Zero-range trimers of two neutrons in a spin singlet and a ⁶⁰Ca core

Two neutrons in a spin singlet and a ⁶⁰Ca core are at rest in the continuum, with orbital angular momentum L = 0. Units are MeV and fm, with ħ²/2m = 20.74 and 0.35. The n–⁶⁰Ca and n–n pairs have zero-range s-wave forces, which act only while the third particle's wave number q is below Λ = 1.2. The scattering length is a₁ = −3, −10, −20, ∞, 50, 15 or 6 for the first, with a₂ = −18.7. Enclose the trimers' energies E = −B.

Bounds and ranges are rounded outwards (lower ends down, upper ends up), with λ and each entry of Schur's maximum rounded up. Percentage excesses come from the printed bounds.

Counting levels. Below the dimer threshold, the number of levels under −B equals the number of eigenvalues above 1 of the Skorniakov–Ter-Martirosian kernel K(q, q′) on 0 < q < Λ (Birman–Schwinger). With k = ħ²/2m, a pair ij and its spectator l have kinetic energy κp² + νq², where κ = kᵢ + kⱼ and ν = kₗ + kᵢkⱼ/κ, and d(q) is the pair's inverse scattering amplitude. Passing a particle k from a pair κ to a pair κ′ contributes w/(π sin φ) times the Legendre function Q₀(z) = artanh(1/z), where sin φ = k/√(κκ′) and w counts the exchanges:
n–⁶⁰Ca has κ = 21.09 and ν ≈ 21.08, so d₁(q) = √(0.9997q² + 0.04742B) − 1/a₁;
n–n has κ = 41.48 and ν = 10.72, so d₂(q) = √(0.2584q² + 0.02411B) − 1/a₂;
w = 1 and sin φ ≈ 0.01660 give K₁₁ ≈ 19.18 Q₀[(21.09q² + 21.09q′² + B)/(0.7qq′)]/√(d₁(q) d₁(q′));
w = √2 and sin φ ≈ 0.7012 give K₁₂ ≈ 0.6420 Q₀[(41.48q² + 21.09q′² + B)/(41.48qq′)]/√(d₁(q) d₂(q′)).
K is symmetric, and its other blocks vanish. These decimals are rounded, and everything is calculated from the unrounded κ, ν and sin φ.

Scale invariance. At B = 1/a = 0 and without the cut-off, each block multiplies q^(is − 1/2) by 2w sinh(φs)/[s sin 2φ cosh(πs/2)], with q measured in units of √κ. At s = 0 these form the matrix [1.0002, 2.1983; 2.1983, 0], whose top eigenvalue is at most λ = 2.755. It falls to 1 at s₀ ∈ [1.13171, 1.13172], so when every a is infinite there is an Efimov tower, with energy ratios tending to exp(2π/s₀) ≈ 257.7. Since Q₀ is positive and falls as B grows, Schur's test rules out levels below −B if d(q) ≥ λq√(ν/κ) for all q < Λ. Take a₁ = −20. The worst q is Λ, so B ≤ max of κ(λΛ√(ν/κ) + 1/a)² − νΛ², that is of 194 and 94.4.

Sharper tests. A trace of K² or K⁴ below 1 also excludes levels. For two-sided bounds, K is interpolated at n Gauss points on each of about 6 panels (more at shallower depths). Analyticity bounds the error in the Hilbert–Schmidt norm by a δ ∝ 3⁻ⁿ, and no eigenvalue moves by more. For the lowest level:
test | B ≥ | B ≤ | its excess over the best lower bound | time
Schur's test | – | 194 | 17219% | <0.01 s
tr K² < 1 | – | 2.31 | 106% | 0.05 s
tr K⁴ < 1 | – | 1.33 | 19% | 0.05 s
n = 7, δ ≈ 0.088 | 0.61 | 1.9 | 70% | 0.09 s
n = 10, δ ≈ 0.0033 | 1.09 | 1.15 | 2.7% | 0.1 s
n = 14, δ ≈ 4.0×10⁻⁵ | 1.1198 | 1.1205 | 0.030% | 0.1 s
n = 19, δ ≈ 1.7×10⁻⁷ | 1.120163 | 1.120170 | 0.00062% | 0.2 s
At that level K's largest eigenvalues in size are about 1.000, −0.627, 0.203, −0.136 and 0.045; all but the 1 are slack in the traces. The leading eigenvector is 62% n–⁶⁰Ca and 38% n–n. As the depth below threshold shrinks, the three highest eigenvalues rise (uncertified; the trace runs over all, unrounded):
depth | first | second | third | tr K²
100 | 0.0648 | 0.00051 | 6.0×10⁻⁶ | 0.005882
10 | 0.4573 | 0.0346 | 0.00335 | 0.2920
1 | 1.023 | 0.2151 | 0.0485 | 1.529
0.1 | 1.345 | 0.4475 | 0.1505 | 2.836
0.01 | 1.448 | 0.5838 | 0.2434 | 3.488
0.0001 | 1.469 | 0.6307 | 0.2962 | 3.711
1×10⁻⁶ | 1.469 | 0.6316 | 0.2977 | 3.718

The spectrum, with n = 19 (14 for the last column) and up to five levels. Depths are measured from the threshold.
a₁ | threshold B | depths of the levels | any other is shallower than
−3 | 0 | [0.03357, 0.03358] | 3×10⁻⁸
−10 | 0 | [0.8450, 0.8451] | 3×10⁻⁸
−20 | 0 | [1.120, 1.121] | 3×10⁻⁸
∞ | 0 | [1.435, 1.436]; [8.051×10⁻⁵, 8.053×10⁻⁵] | 3×10⁻⁸
50 | 0.008436 | [1.564, 1.565]; [0.002312, 0.002313] | 8×10⁻⁷
15 | 0.09373 | [1.828, 1.829] | 9×10⁻⁶
6 | 0.5858 | [2.226, 2.227] | 6×10⁻⁵
At a₁ = −3, −10 and −20 the trimer is Borromean, as no pair binds.